Which solvable potential comes closest to the cut-off Coulomb potential?

In the continuum in three dimensions, H = −½∇² + V(r) in atomic units, with V(r) = −1/(r + 1). With n radial nodes, bound the levels (n = 0, ℓ = 1), (n = 0, ℓ = 2), (n = 1, ℓ = 1) and (n = 2, ℓ = 0) by pointwise comparison with solvable potentials. Errors, in brackets, are relative to the binding energy.

Bounds are rounded outwards (lower ones down, upper ones up). Errors and the gap come from the printed numbers.

Let U be V plus the centrifugal term. If U − W ≥ c everywhere, min–max puts each level above c plus W's level, and U − W ≤ c puts it below. Each c is proved in interval arithmetic, for rounded parameters. Only some of the forms tried are listed. On each side the last is the best, leaving aside any that barely improves on a simpler one. Errors are measured from the middle of the node count's interval.

For n = 0, ℓ = 1, U = −1/(r + 1) + 1/r², and a validated node count gives −0.082863 < E < −0.082862.
- The Coulomb form, W = ½[s(s − 1)/r² − b/r], has the level ½[−b²/(2n + 2s)²]. With s = 2 and b = 1.44: W = 1/r² − 0.72/r and U − W ≥ −0.02295, tightest at r ≈ 5.6. Adding ½[−(1.44/4)²] ≈ −0.06480 gives E ≥ −0.0878 (6.0%).
- The Pöschl–Teller form, W = ½[α²s(s − 1)/sinh²(αr) − α²b(b + 1) sech²(αr)], has the level ½[−α²(b − s − 2n)²] if b > s + 2n. With α = 0.17, s = 1.51 and b = 2.71: W = 0.011127945/sinh²(0.17r) − 0.145281745 sech²(0.17r) and U − W ≥ −0.06522, tightest at r ≈ 3.1 and 8.4. Adding ½[−(0.17·1.2)²] ≈ −0.02081 gives E ≥ −0.0861 (3.9%).
- From below, the search found no gain from moving s away from 2 in the Coulomb form.
- Pöschl–Teller, with α = 0.11, s = 2 and b = 5.39: W = 0.0121/sinh²(0.11r) − 0.208374705 sech²(0.11r) and U − W ≤ 0.00019, tightest at r ≈ 6.5 and ∞. Adding ½[−(0.11·3.39)²] ≈ −0.06953 gives E ≤ −0.0693 (16%).
- Kratzer, with s = 2.4 and b = 1.94: W = 1.68/r² − 0.97/r and U − W ≤ 0.00017, tightest at r ≈ 4.6. Adding ½[−(1.94/4.8)²] ≈ −0.08168 gives E ≤ −0.0815 (1.6%).
- The trigonometric Rosen–Morse form, W = ½[s(s − 1)α²/sin²(αr) − bα cot(αr)], has the level ½[−b²/(2n + 2s)² + α²(n + s)²] inside a wall at π/α. With α = 0.045, s = 2.29 and b = 1.74: W = 0.00299102625/sin²(0.045r) − 0.03915 cot(0.045r) and U − W ≤ −0.015577, tightest at r ≈ 8.1. Adding ½[0.10305² − (1.74/4.58)²] ≈ −0.066857 gives E ≤ −0.08243 (0.52%).
The gap is 4.4%. This is how far the two best curves lie from U:
r | 2.3 | 4.1 | 6.7 | 10 | 14
probability inside r | 2% | 15% | 50% | 84% | 97%
Pöschl–Teller, below | 0.00719 | 0.00165 | 0.00096 | 0.00088 | 0.00816
trigonometric Rosen–Morse, above | 0.00172 | 0.00010 | 0.00004 | 0.00009 | 0.00091

For n = 0, ℓ = 2, U = −1/(r + 1) + 3/r², and a validated node count gives −0.0450101 < E < −0.0450100.
- Coulomb, with s = 3 and b = 1.67: W = 3/r² − 0.835/r and U − W ≥ −0.00744, tightest at r ≈ 11. Adding ½[−(1.67/6)²] ≈ −0.03873 gives E ≥ −0.0462 (2.6%).
- Pöschl–Teller, with α = 0.09, s = 2.17 and b = 3.85: W = 0.010282545/sinh²(0.09r) − 0.075623625 sech²(0.09r) and U − W ≥ −0.034498, tightest at r ≈ 6.6 and 15. Adding ½[−(0.09·1.68)²] ≈ −0.011431 gives E ≥ −0.04593 (2.0%).
- Pöschl–Teller, with α = 0.063, s = 3 and b = 7.42: W = 0.011907/sinh²(0.063r) − 0.1239844158 sech²(0.063r) and U − W ≤ 0.00004, tightest at r ≈ 12 and ∞. Adding ½[−(0.063·4.42)²] ≈ −0.03877 gives E ≤ −0.0387 (14%).
- Kratzer, with s = 3.3 and b = 1.98: W = 3.795/r² − 0.99/r and U − W ≤ 0.000221, tightest at r ≈ 7.6. Adding ½[−(1.98/6.6)²] ≈ −0.045000 gives E ≤ −0.04477 (0.53%).
- Trigonometric Rosen–Morse, with α = 0.014, s = 3.25 and b = 1.9: W = 0.000716625/sin²(0.014r) − 0.0133 cot(0.014r) and U − W ≤ −0.0032431, tightest at r ≈ 18. Adding ½[0.0455² − (1.9/6.5)²] ≈ −0.0416868 gives E ≤ −0.044929 (0.18%).

For n = 1, ℓ = 1, U = −1/(r + 1) + 1/r², and a validated node count gives −0.041788 < E < −0.041787.
- Coulomb, with s = 2 and b = 1.67: W = 1/r² − 0.835/r and U − W ≥ −0.00744, tightest at r ≈ 11. Adding ½[−(1.67/6)²] ≈ −0.03873 gives E ≥ −0.0462 (11%).
- Pöschl–Teller, with α = 0.11, s = 1.36 and b = 4.33: W = 0.00296208/sinh²(0.11r) − 0.139627345 sech²(0.11r) and U − W ≥ −0.03979, tightest at r ≈ 3.1 and 17. Adding ½[−(0.11·0.97)²] ≈ −0.00569 gives E ≥ −0.0455 (8.9%).
- Pöschl–Teller, with α = 0.044, s = 2 and b = 9.26: W = 0.001936/sinh²(0.044r) − 0.0919673568 sech²(0.044r) and U − W ≤ 0.00003, tightest at r ≈ 17 and ∞. Adding ½[−(0.044·5.26)²] ≈ −0.02678 gives E ≤ −0.0267 (36%).
- Kratzer, with s = 2.45 and b = 1.97: W = 1.77625/r² − 0.985/r and U − W ≤ 0, tightest at r ≈ 7.7 and ∞. Adding ½[−(1.97/6.9)²] ≈ −0.04076 gives E ≤ −0.0407 (2.6%).
- Trigonometric Rosen–Morse, with α = 0.021, s = 2.33 and b = 1.83: W = 0.00068330745/sin²(0.021r) − 0.019215 cot(0.021r) and U − W ≤ −0.006171, tightest at r ≈ 18. Adding ½[0.06993² − (1.83/6.66)²] ≈ −0.035305 gives E ≤ −0.04147 (0.76%).

For n = 2, ℓ = 0, U = −1/(r + 1), and a validated node count gives −0.03682 < E < −0.03681.
- Pöschl–Teller, with α = 0.15, s = 0.69 and b = 5.14: W = −0.002406375/sinh²(0.15r) − 0.3550455 sech²(0.15r) and U − W ≥ −0.04725, tightest at r ≈ 0.95 and 16. Adding ½[−(0.15·0.45)²] ≈ −0.00228 gives E ≥ −0.0496 (35%).
- Coulomb, with s = 1 and b = 1.67: W = −0.835/r and U − W ≥ −0.00744, tightest at r ≈ 11. Adding ½[−(1.67/6)²] ≈ −0.03873 gives E ≥ −0.0462 (25%).
- Pöschl–Teller, with α = 0.033, s = 1 and b = 10.9: W = −0.070627095 sech²(0.033r) and U − W ≤ 0, tightest at r ≈ 23 and ∞. Adding ½[−(0.033·5.9)²] ≈ −0.01895 gives E ≤ −0.0189 (49%).
- Kratzer, with s = 1.77 and b = 1.94: W = 0.68145/r² − 0.97/r and U − W ≤ 0.0001, tightest at r ≈ 4.7 and ∞. Adding ½[−(1.94/7.54)²] ≈ −0.03310 gives E ≤ −0.0330 (10%).
- Trigonometric Rosen–Morse, with α = 0.029, s = 1.5 and b = 1.66: W = 0.000315375/sin²(0.029r) − 0.02407 cot(0.029r) and U − W ≤ −0.0119, tightest at r ≈ 22. Adding ½[0.1015² − (1.66/7)²] ≈ −0.02297 gives E ≤ −0.0348 (5.5%).

By these comparisons, the step from (n = 0, ℓ = 2) up to (n = 1, ℓ = 1) is between −0.0006 and 0.0045, which leaves their order open.